Ten bosons in a double well with repulsion: bounds from sums of squares

Ten bosons share two modes, with hopping 0.6 and on-site interaction U = 1. S_z is half the population difference, and a constant is dropped. On the 11 states of S = 5, with [S_x, S_y] = iS_z,
H = S_z² − 1.2 S_x.
Bound the lowest eigenvalue E.

Bounds are rounded outwards (lower ones down, upper ones up). Gaps and percentages come from the printed numbers, unless stated otherwise.

A coherent state along the unit vector n has ⟨S_x²⟩ = 22.5 n_x² + 2.5, so ⟨H⟩ = 22.5 n_z² − 6 n_x + 2.5. At n = (1, 0, 0), E ≤ −3.50. At the unrounded minimum the curvatures of ⟨H⟩/S are 1.200 and 10.20, so harmonic fluctuations would lower its −3.500 by (√10.20 − √1.200)²/4, to −4.601 (uncertified). With m the projection on the unrounded best n, the states m = 4 and 3 lie 5.70 and 10.4 above m = 5, and |⟨5|H|3⟩| ≈ 3.35. Mixing m ≥ 3 gives E ≤ −4.487, m ≥ 1 gives E ≤ −4.712 and m ≥ −3 gives E ≤ −4.768.

Berezin–Lieb. H is an integral over coherent-state projectors, which resolve the identity, of a function found by S_x → 6 n_x and S_x² → 6·6.5 n_x² − 3. So E is at least that function's minimum on the sphere. The function is 39 n_z² − 7.2 n_x − 3. Adding 3.51 (n² − 1) and completing squares, E ≥ −3 − 3.51 − 3.6²/3.51 ≥ −10.21.

Real squares. Adding 0.11 times the Casimir S_x² + S_y² + S_z² = 30 gives H + 3.3 = 0.11 S_x² + 0.11 S_y² + 1.11 S_z² − 1.2 S_x. Completing each square, E ≥ −3.3 − 0.6²/0.11 ≥ −6.58. Equality would need the sharp values S_x ≈ 5.45, S_y = 0 and S_z = 0, against ΔS_y ΔS_z ≥ |⟨S_x⟩|/2 ≈ 2.725.

Complex squares are positive too, and bring in the commutators:
A = 0.094 S_x − 0.44, A†A = 0.008836 S_x² − 0.08272 S_x + 0.1936,
B = 1.094 S_z − 0.32 iS_y, B†B = 0.1024 S_y² + 1.196836 S_z² − 0.35008 S_x.
With 0.094 times the Casimir,
H + 2.82 = 0.094 S_x² + 0.094 S_y² + 1.094 S_z² − 1.2 S_x = A†A/0.094 + B†B/1.094 + r S_y² − 0.44²/0.094,
where r = 0.094 − 0.32²/1.094 ≈ 0.00040 > 0. So E ≥ −2.82 − 0.44²/0.094 ≥ −4.88.

Diagonalization gives E ≤ −4.76927, which is about 1.27 below the best coherent state's −3.500. Gaps are shares of that 1.27. The ground state's unrounded moments give ⟨A†A/0.094⟩ ≈ 0.085, ⟨B†B/1.094⟩ ≈ 0.023 and ⟨r S_y²⟩ ≈ 0.0027. The harmonic estimate is too high by 13%. The best sums of squares of polynomials of degree d in the spin give these bounds, beside the (uncertified) moments of their dual solutions. Each row has its own certificate, which isn't printed, so d = 1 can beat the rounded squares above.
d | operators | E ≥ | gap | ⟨S_x²⟩ | ⟨S_y²⟩ | ⟨S_z²⟩ | ⟨S_x⟩ | time
1 | 4 | −4.87619 | 8.4% | 21.45 | 7.87 | 0.68 | 4.63 | 20 ms
2 | 9 | −4.77014 | 0.069% | 22.40 | 6.81 | 0.79 | 4.64 | 50 ms
3 | 16 | −4.76929 | 0.0016% | 22.40 | 6.80 | 0.80 | 4.64 | 0.1 s
exact | – | −4.76928 | – | 22.40 | 6.80 | 0.80 | 4.64 | –

For other spins, with the linear terms multiplied by S/5, the energy, that scale and each method's gap are below. The row S = 5 uses the figures above, and the others unrounded ones.
S | E ≤ | scale | Berezin–Lieb | real squares | d = 1 | d = 2
5/2 | −0.88 | 0.634 | 468% | 140% | 17% | 1.6%
5 | −4.76 | 1.27 | 428% | 143% | 8.4% | 0.069%
10 | −21.53 | 2.54 | 410% | 144% | 4.3% | ≤0.01%
20 | −91.06 | 5.07 | 399% | 145% | 2.2% | ≤0.01%